Metropolis dynamics of an Ising chain with a three-spin coupling

Each site of an infinite chain has a spin + or −. A configuration's weight has a factor 3 for each triple of consecutive spins whose product is + and 2 for each + spin. Each site flips at the rate min(1, new weight/old weight). Bound the generator's gap Δ in equilibrium.

All bounds are rounded outwards (lower ones down, upper ones up). The percentage width comes from the printed bounds, as does the percentage after “at least”, which is rounded down.

Minus the generator is H = Σhᵢ, where hᵢ flips site i (the dot), and is a projector times the sum g of its two rates:
context | + → − | − → + | g
++·++ −−·−− | 1/54 | 1 | 55/54
++·+− ++·−− +−·−− −+·++ −−·++ −−·−+ | 1/6 | 1 | 7/6
++·−+ +−·++ +−·−+ −+·+− −+·−− −−·+− | 1 | 2/3 | 5/3
+−·+− −+·−+ | 1 | 2/27 | 29/27

Path coupling gives Δ ≥ κ if a one-site difference between two copies always heals faster, by κ, than it spreads. It spreads to a neighbour at the difference of that neighbour's two flip rates. The worst contexts, one for each net rate:
context | healing rate | spreading rates at offsets −2,−1,1,2 | net
−+−−·−−+− | 55/54 | 16/27, 25/27, 25/27, 16/27 | −109/54
+−+−·+−−+ | 29/27 | 5/6, 25/27, 53/54, 16/27 | −61/27
−−++·++−− | 55/54 | 5/6, 5/6, 5/6, 5/6 | −125/54
−+++·++−− | 55/54 | 5/6, 53/54, 5/6, 5/6 | −133/54
−+++·+++− | 55/54 | 5/6, 53/54, 53/54, 5/6 | −47/18
So it fails.

On 2 free sites (in parentheses) between fixed ones, the slowest blocks of H are
++(++,+−,−+,−−)+− (and 1 more with this spectrum): [[10,−9,−1,0], [−54,108,0,−54], [−54,0,108,−54], [0,−36,−4,40]]/54, characteristic polynomial x(x − 2)(729x² − 2133x + 775), eigenvalues 0, (79 − 3√349)/54, 2, (79 + 3√349)/54
+−(++,+−,−+,−−)−+: [[108,−54,−54,0], [−4,13,0,−9], [−4,0,13,−9], [0,−54,−54,108]]/54, eigenvalues 0, 13/54, 2, 121/54
+−(++,+−,−+,−−)−− (and 1 more with this spectrum): [[108,−54,−54,0], [−36,45,0,−9], [−4,0,5,−1], [0,−54,−54,108]]/54, characteristic polynomial x(x − 2)(324x² − 948x + 325), eigenvalues 0, (79 − 2√829)/54, 2, (79 + 2√829)/54
−+(++,+−,−+,−−)+−: [[18,−9,−9,0], [−54,108,0,−54], [−54,0,108,−54], [0,−4,−4,8]]/54, characteristic polynomial x(x − 2)(81x² − 201x + 43), eigenvalues 0, (67 − √2941)/54, 2, (67 + √2941)/54

On 3 free sites, the slowest blocks of H are
+−(+++,++−,+−+,+−−,−++,−+−,−−+,−−−)+− (and 1 more with this spectrum): [[72,−9,−9,0,−54,0,0,0], [−54,162,0,−54,0,−54,0,0], [−54,0,162,−54,0,0,−54,0], [0,−4,−4,17,0,0,0,−9], [−36,0,0,0,99,−54,−9,0], [0,−4,0,0,−36,49,0,−9], [0,0,−36,0,−54,0,144,−54], [0,0,0,−54,0,−54,−36,144]]/54, eigenvalues 0, 0.270, 1.04, 1.73, 2.49, …
−+(+++,++−,+−+,+−−,−++,−+−,−−+,−−−)−− (and 1 more with this spectrum): [[27,−9,−9,0,−9,0,0,0], [−54,117,0,−9,0,−54,0,0], [−54,0,117,−9,0,0,−54,0], [0,−54,−54,162,0,0,0,−54], [−54,0,0,0,162,−54,−54,0], [0,−36,0,0,−36,81,0,−9], [0,0,−4,0,−4,0,9,−1], [0,0,0,−36,0,−54,−54,144]]/54, eigenvalues 0, 0.241, 0.819, 1.88, 2.40, …

The transfer matrix on ++, +−, −+, −− is [[6,1,0,0], [0,0,2,3], [2,3,0,0], [0,0,6,1]]. From (x − 4)(x³ − 3x² − 12x − 64) = 0 its top eigenvalue is 6.421, with left vector (1, 0.2541, 0.2105, 0.1406) and right (1, 0.4211, 0.5082, 0.5625). Unrounded, these give P(+++) = 0.722620, P(++−) = 0.050715, P(+−+) = 0.031106, P(+−−) = 0.051642, P(−++) = 0.050715, P(−+−) = 0.032034, P(−−+) = 0.051642, P(−−−) = 0.009526.

Upper bounds. A test function Σₓe^(ikx)uₓ gives Δ ≤ f/S, its Dirichlet form over its variance, per site. Below, [w] is 1 where the string w occurs and 0 elsewhere. For u = [+++] at k = 0, f sums probability × rate × |change|² over one direction of each move that contributes: ++(−→+)++ 0.01168 × 1 × 9; ++(−→+)+− 0.007380 × 1 × 4; ++(−→+)−+ 0.02672 × 2/3 × 1; ++(−→+)−− 0.004929 × 1 × 1; −+(−→+)++ 0.007380 × 1 × 4; −+(−→+)+− 0.004662 × 2/3 × 1; +−(−→+)++ 0.02672 × 2/3 × 1; −−(−→+)++ 0.004929 × 1 × 1. S is the Fourier sum of the covariances at all distances, and both come from unrounded values. The best few distinct bounds from each length of string, with k the best multiple of π/2 or π/3 for each u:
u | mean | covariance at distance 0, 1, … | k | S | f | Δ ≤
spin | 0.712 | 0.493, 0.162, 0.0834 | 0 | 1.404 | 0.3558 | 0.254
[++] | 0.773 | 0.175, 0.125, 0.0772 | 0 | 0.824 | 0.170 | 0.207
[+−] | 0.0827 | 0.0759, −0.00685, 0.00519 | 0 | 0.1070 | 0.03682 | 0.345
[+++] | 0.723 | 0.200, 0.153, 0.109 | 0 | 1.073 | 0.2128 | 0.199
[++−] | 0.0507 | 0.0481, −0.00257, −0.00257 | 0 | 0.02945 | 0.02144 | 0.729
[++++] | 0.675 | 0.219, 0.175, 0.134, 0.0950 | 0 | 1.33 | 0.275 | 0.207
Optimizing u on 3, 4, 5, 7, 9 sites (4, 8, 16, 64, 256 parameters, 0.5 s) gives Δ ≤ 0.196, 0.193, 0.193, 0.192, 0.192 at k = 0.

Lower bounds. Let εₘ be the least nonzero level of m consecutive terms with the worst fixed boundary. Terms more than 2 apart commute, so their products are ≥ 0, and ‖h‖ ≤ 5/3. Squaring the block and adding its translates, as Knabe did, then gives Δ ≥ (mεₘ − 2² × 5/3)/(m − 2), which no length below makes positive. More flexibly, a semidefinite program makes Σᵢⱼhᵢhⱼ/(m − |i − j|) − γΣhᵢ/m + Y⊗1 − 1⊗Y ≥ 0 on the block, where Y acts on the excited states of m − 1 terms, within each class of strings that they connect. Over all translates Y cancels and only distant products are missing, so H² ≥ γH and Δ ≥ γ.
m | largest matrix | εₘ ≥ | that boundary | unknowns in Y | γ | seconds
3 | 8 | 0.2414 | −+…−− | 96 | 0.0705 | 0.06
4 | 16 | 0.2457 | +−…+− | 448 | 0.145 | 0.2
5 | 32 | 0.1941 | −+…+− | 1920 | 0.171 | 2
6 | 64 | 0.2052 | −+…−− | 7936 | 0.180 | 81
7 | 128 | 0.2164 | −−…−− | – | not run | 0.1
8 | 256 | 0.2049 | −+…+− | – | not run | 0.6

What mattered at m = 5. Each version of that inequality is limited by a worst block state (uncertified), whose products at distance 0, 1, … add up to about the best γ, in units of its energy. With Y = 0 it has 20, 25, 10, 25, 20% of its energy on successive terms, whereas Y forces equal shares.
version | % of its energy in the leading contexts | products by distance | γ
Y = 0 | ++·+−: 21, −+·++: 21, +−·+−: 13, −+·−+: 13, the rest: 32 | 1.240, −0.993, −0.394, 0.015, 0.004 | none
no products beyond distance 2 | +−·+−: 20, −+·−+: 20, ++·+−: 13, −+·++: 13, the rest: 34 | 1.2123, −0.8375, −0.2845 | 0.0903
full | ++·++: 35, ++·+−: 13, −+·++: 13, ++·−+: 10, the rest: 29 | 1.217, −0.796, −0.276, 0.017, 0.009 | 0.171

So 0.180 ≤ Δ ≤ 0.192, a width of 6.3% of the upper bound. The level ε₈ exceeds Δ by at least 6.7%.